A sum of squares for the transverse-field Ising model on a trigonal bipyramid

Each site has a spin ½ with Pauli matrices X, Y, Z, and a string is a product of these. Enclose the lowest eigenvalue E₀ of
  (a) H = −2Z₁Z₂ − 2Z₁Z₃ − 3Z₁Z₄ − 3Z₁Z₅ − 2Z₂Z₃ − 3Z₂Z₄ − 3Z₂Z₅ − 3Z₃Z₄ − 3Z₃Z₅ − 3X₁ − 3X₂ − 3X₃ − X₄ − X₅
  (b) H = −Z₁Z₂ − Z₁Z₃ − Z₁Z₄ − Z₁Z₅ − 2Z₂Z₃ − 2Z₂Z₄ − 2Z₂Z₅ − 2Z₃Z₄ − 2Z₃Z₅ − X₁ − 2X₂ − 2X₃ − 5X₄ − 5X₅

Bounds are rounded outwards (lower ones down, upper ones up). Unless stated otherwise, percentages come from the rounded numbers as printed.

(a) Giving each term its own lowest eigenvalue, E₀ ≥ −35. The aim is to write the energy as a constant plus squares A†A, whose means cannot be negative. H is unchanged by the site permutations (1 2 3), (1 2) and (4 5). Average the ground state over the group that these generate, and write ≃ between operators that then have equal means. Then H ≃ −6Z₁Z₂ − 18Z₁Z₄ − 9X₁ − 2X₄. In A†A, two strings with real coefficients leave a cross term only if they commute, and a relative factor i reverses that. Take
  A₁ = 9 − 4Z₁Z₃ − 4Z₃Z₄ − 3X₃ + 3iZ₂Y₅ − 3iZ₃Y₅
    A₁†A₁ = 140 − 72Z₁Z₃ − 72Z₃Z₄ − 54X₃ + 32Z₁Z₄ + 18Y₃Y₅ − 18Z₂Z₃ ≃ 140 − 90Z₁Z₂ − 40Z₁Z₄ − 54X₁ + 18Y₁Y₄
  A₂ = Z₁ − 9Z₃ + 8Z₅ + 3iY₃ − iY₅
    A₂†A₂ = 156 − 18Z₁Z₃ + 16Z₁Z₅ − 144Z₃Z₅ − 54X₃ − 16X₅ − 6Y₃Y₅ ≃ 156 − 18Z₁Z₂ − 128Z₁Z₄ − 54X₁ − 16X₄ − 6Y₁Y₄
Let W = A₁†A₁ + 3A₂†A₂, and compare it with the energy term by term:
operator | coefficient in W | in 24H
Z₁Z₂ | −90 + 3·(−18) = −144 | −144
Z₁Z₄ | −40 + 3·(−128) = −424 | −432
X₁ | −54 + 3·(−54) = −216 | −216
X₄ | 3·(−16) = −48 | −48
Y₁Y₄ | 18 + 3·(−6) = 0 | 0
1 | 140 + 3·156 = 608 | 0
So 24H ≃ W − 608 − 8Z₁Z₄. As ⟨W⟩ ≥ 0 and no string's mean exceeds 1 in size, E₀ ≥ (−608 − 8)/24 = −77/3 ≥ −25.6667.

For an upper bound, take these blocks side by side (unnormalized, with Z = 1 on ↑):
  6|↑↑⟩ + |↓↑⟩ on sites 1 and 5, with ⟨X₁⟩ = 12/37, ⟨Z₁⟩ = ⟨Z₁Z₅⟩ = 35/37, ⟨X₅⟩ = 0, ⟨Z₅⟩ = 1
  7|↑↑↑⟩ + |↑↓↑⟩ + |↓↑↑⟩ on sites 2, 3 and 4, with ⟨X₂⟩ = ⟨X₃⟩ = 14/51, ⟨Z₂⟩ = ⟨Z₃⟩ = ⟨Z₂Z₄⟩ = ⟨Z₃Z₄⟩ = 49/51, ⟨X₄⟩ = 0, ⟨Z₄⟩ = 1, ⟨Z₂Z₃⟩ = 47/51
A term's mean is the product of its parts' means in the blocks. This gives ⟨H⟩ = −2·(35/37)·(49/51) − 2·(35/37)·(49/51) − 3·(35/37) − 3·(35/37) − 2·(47/51) − 3·(49/51) − 3·(49/51) − 3·(49/51) − 3·(49/51) − 3·(12/37) − 3·(14/51) − 3·(14/51) ≤ −25.3036.

Hence −25.6667 ≤ E₀ ≤ −25.3036, a gap of 1.4% of the trial energy's depth below the spectrum's mean (at 0). Numerically (uncertified) E₀ ≈ −25.4632, so the lower bound has 56% of the slack. Of the unrounded lower bound's slack in the ground state, in shares rounded to add up, the squares in turn hold 71%, 20%, and the leftover terms 9%.

(b) Term by term, E₀ ≥ −29. H is unchanged by the site permutations (2 3) and (4 5). Average the ground state over the group that these generate, and write ≃ between operators that then have equal means. Then H ≃ −2Z₁Z₂ − 2Z₁Z₄ − 2Z₂Z₃ − 8Z₂Z₄ − X₁ − 4X₂ − 10X₄. Take
  A₁ = 6 − Z₁Z₄ − 2Z₂Z₄ − 2Z₃Z₄ − 5X₄
    A₁² = 70 − 12Z₁Z₄ − 24Z₂Z₄ − 24Z₃Z₄ − 60X₄ + 4Z₁Z₂ + 4Z₁Z₃ + 8Z₂Z₃ ≃ 70 − 12Z₁Z₄ − 48Z₂Z₄ − 60X₄ + 8Z₁Z₂ + 8Z₂Z₃
  A₂ = 2X₁ − 3X₃ − 2iZ₂Y₃
    A₂†A₂ = 17 − 12X₁X₃ − 12Z₂Z₃ ≃ 17 − 12X₁X₂ − 12Z₂Z₃
  A₃ = 9 − 5Z₁Z₃ − 3Z₂Z₃ − X₁ − 4X₃
    A₃² = 132 − 90Z₁Z₃ − 54Z₂Z₃ − 18X₁ − 72X₃ + 30Z₁Z₂ + 6X₁Z₂Z₃ + 8X₁X₃ ≃ 132 − 60Z₁Z₂ − 54Z₂Z₃ − 18X₁ − 72X₂ + 6X₁Z₂Z₃ + 8X₁X₂
Let W = 6A₁² + A₂†A₂ + 2A₃²:
operator | in W | in 36H
Z₁Z₂ | 6·8 + 2·(−60) = −72 | −72
Z₁Z₄ | 6·(−12) = −72 | −72
Z₂Z₃ | 6·8 − 12 + 2·(−54) = −72 | −72
Z₂Z₄ | 6·(−48) = −288 | −288
X₁ | 2·(−18) = −36 | −36
X₂ | 2·(−72) = −144 | −144
X₄ | 6·(−60) = −360 | −360
X₁X₂ | −12 + 2·8 = 4 | 0
X₁Z₂Z₃ | 2·6 = 12 | 0
1 | 6·70 + 17 + 2·132 = 701 | 0
So 36H ≃ W − 701 − 4X₁X₂ − 12X₁Z₂Z₃. Thus E₀ ≥ (−701 − 4 − 12)/36 = −239/12 ≥ −19.9167.

For an upper bound, take these blocks side by side:
  6|↑⟩ + |↓⟩ on site 1, with ⟨X₁⟩ = 12/37, ⟨Z₁⟩ = 35/37
  7|↑↑⟩ + 3|↑↓⟩ + |↓↑⟩ + |↓↓⟩ on sites 2 and 4, with ⟨X₂⟩ = 1/3, ⟨Z₂⟩ = 14/15, ⟨X₄⟩ = 11/15, ⟨Z₄⟩ = ⟨Z₂Z₄⟩ = 2/3
  7|↑↑⟩ + 3|↑↓⟩ + |↓↑⟩ + |↓↓⟩ on sites 3 and 5, with ⟨X₃⟩ = 1/3, ⟨Z₃⟩ = 14/15, ⟨X₅⟩ = 11/15, ⟨Z₅⟩ = ⟨Z₃Z₅⟩ = 2/3
This gives ⟨H⟩ = −(35/37)·(14/15) − (35/37)·(14/15) − (35/37)·(2/3) − (35/37)·(2/3) − 2·(14/15)·(14/15) − 2·(2/3) − 2·(14/15)·(2/3) − 2·(14/15)·(2/3) − 2·(2/3) − 12/37 − 2·(1/3) − 2·(1/3) − 5·(11/15) − 5·(11/15) ≤ −18.9157.

Hence −19.9167 ≤ E₀ ≤ −18.9157, a gap of 5.3% of the trial energy's depth below the spectrum's mean (at 0). Numerically E₀ ≈ −19.2251, so the lower bound has 69% of the slack. The squares hold 29%, 10%, 18%, and the leftover terms 43%.